Is there a gap in a qubit chain with the move 001 ↔ 010?

Each site of an infinite chain has the states |0⟩, |1⟩, and H = Σhᵢ, where hᵢ acts on 3 consecutive sites as P₁ + P₂, with orthogonal projectors on
P₁: 2|001⟩ − 3|010⟩
P₂: the span of |100⟩, |110⟩
Bound Δ, the infimum of the positive spectrum over all finite defects and domain walls between zero-energy states.

All bounds are rounded outwards (lower ones down, upper ones up). The percentage width comes from the printed bounds, as does the percentage after “at least”, which is rounded down.

The moves conserve the count N(1). Up to period 3, the repeating patterns on which no term acts are 0 and 1.

Upper bounds. H maps a finite defect in such patterns only to other shapes and positions of it, and any positive level among these is at least Δ (z is the Bloch phase per step, tried at ±1). A search of hundreds of defects for low levels gave these examples:
- …111 00 111… and …111 010 111… form a closed class, which stays in place. On it 13H = [[30,−6], [−6,22]]. Here the lowest level is (26 − 2√13)/13 ≤ 1.446.
- …000 1 000… only hops, in steps of 1. On it 13H = 26 − 6z − 6z⁻¹. At z = 1 this is 14/13.
- …111 0 111… cannot move. On it H = 1.
- …000 111… reaches more than 1000 shapes. Keeping 3, 10, 40, 200, 1000 of them, always adding the narrowest neighbour (widths up to 3, 5, 7, 10, 12), and minimizing ⟨H²⟩/⟨H⟩, which ignores zero modes, gives Δ ≤ 0.122, 0.0548, 0.0537833, 0.0537789, 0.0537789.

On 4 sites, h₁+h₂ splits the strings on which it acts into connected classes:
0001 0010 0100: [[4,−6,0], [−6,13,−6], [0,−6,22]]/13, characteristic polynomial (x − 1)(169x² − 338x + 16), eigenvalues (13 − 3√17)/13, 1, (13 + 3√17)/13
0011 0101: [[4,−6], [−6,9]]/13, eigenvalues 0, 1
0110 (and 3 more with this spectrum): 1
1001 1010: [[17,−6], [−6,9]]/13, characteristic polynomial 13x² − 26x + 9, eigenvalues (13 − 2√13)/13, (13 + 2√13)/13
1100: 2

On 5 sites, h₁+h₂+h₃ has these classes:
00001 00010 00100 01000: [[4,−6,0,0], [−6,13,−6,0], [0,−6,26,−6], [0,0,−6,22]]/13, characteristic polynomial (x − 1)(169x³ − 676x² + 656x − 32), eigenvalues 0.0515, 1, 1.51, 2.44
00011 00101 00110 01001 01010: [[4,−6,0,0,0], [−6,13,0,−6,0], [0,0,17,0,−6], [0,−6,0,26,−6], [0,0,−6,−6,18]]/13, eigenvalues 0.0507, 0.764, 1.09, 1.67, …
00111 01011: [[4,−6], [−6,9]]/13, eigenvalues 0, 1
01100 (and 2 more with this spectrum): 2
01101 (and 6 more with this spectrum): 1
10001 10010 10100: [[17,−6,0], [−6,26,−6], [0,−6,22]]/13, eigenvalues 1, 20/13, 32/13
10011 10101: [[17,−6], [−6,9]]/13, characteristic polynomial 13x² − 26x + 9, eigenvalues (13 − 2√13)/13, (13 + 2√13)/13
11001 11010: [[30,−6], [−6,22]]/13, characteristic polynomial 13x² − 52x + 48, eigenvalues (26 − 2√13)/13, (26 + 2√13)/13

Lower bounds. Let εₘ be the least nonzero level of m consecutive terms with open ends. Terms more than 2 apart commute, so their products are ≥ 0, and ‖h‖ ≤ 1. Squaring the block and adding its translates, as Knabe did, then gives Δ ≥ (mεₘ − 2²)/(m − 2), which no length below makes positive. More flexibly, a semidefinite program makes Σᵢⱼhᵢhⱼ/(m − |i − j|) − γΣhᵢ/m + Y⊗1 − 1⊗Y ≥ 0 on the block, where Y acts on the excited states of m − 1 terms, within each class of strings that they connect. Over all translates Y cancels and only distant products are missing, so H² ≥ γH and Δ ≥ γ.
m | largest matrix | εₘ ≥ | in the class of | unknowns in Y | γ | seconds
3 | 5 | 0.0506 | 00011 | 15 | 0.0215 | 0.04
4 | 9 | 0.0506 | 000111 | 48 | 0.05317 | 0.08
5 | 14 | 0.0506 | 0001111 | 139 | 0.053756 | 0.2
6 | 28 | 0.0506 | 00011111 | 419 | 0.0537777 | 0.4
7 | 48 | 0.0506 | 000111111 | – | not run | 0.06
8 | 90 | 0.0506 | 0001111111 | – | not run | 0.1
9 | 165 | 0.0506 | 00011111111 | – | not run | 0.2

What mattered at m = 6. Each version of that inequality is limited by a worst block state (uncertified), whose products at distance 0, 1, … add up to about the best γ, in units of its energy. With Y = 0 it has 54, 43, 3, ≈0, ≈0, ≈0% of its energy on successive terms, whereas Y forces equal shares.
version | % of its energy in the leading parts of h | products by distance | γ
Y = 0 | P₁: 69, P₂: 31 | 1.000, −0.967, −0.212, ≈0, ≈0, ≈0 | none
no products beyond distance 2 | P₁: 76, P₂: 24 | 1.0000, −0.9285, −0.0252 | 0.0462
full | P₁: 75, P₂: 25 | 1.0000, −0.9358, −0.0162, 0.0055, 0.0002, ≈0 | 0.0537777

So 0.0537777 ≤ Δ ≤ 0.0537789, a width of 0.0022% of the upper bound. The level ε₉ ≤ 0.0507, with 54, 44, 2, ≈0, ≈0, ≈0, ≈0, ≈0, ≈0% of its energy on successive terms, lies at least 5.7% below Δ: the ends put it inside the bulk gap.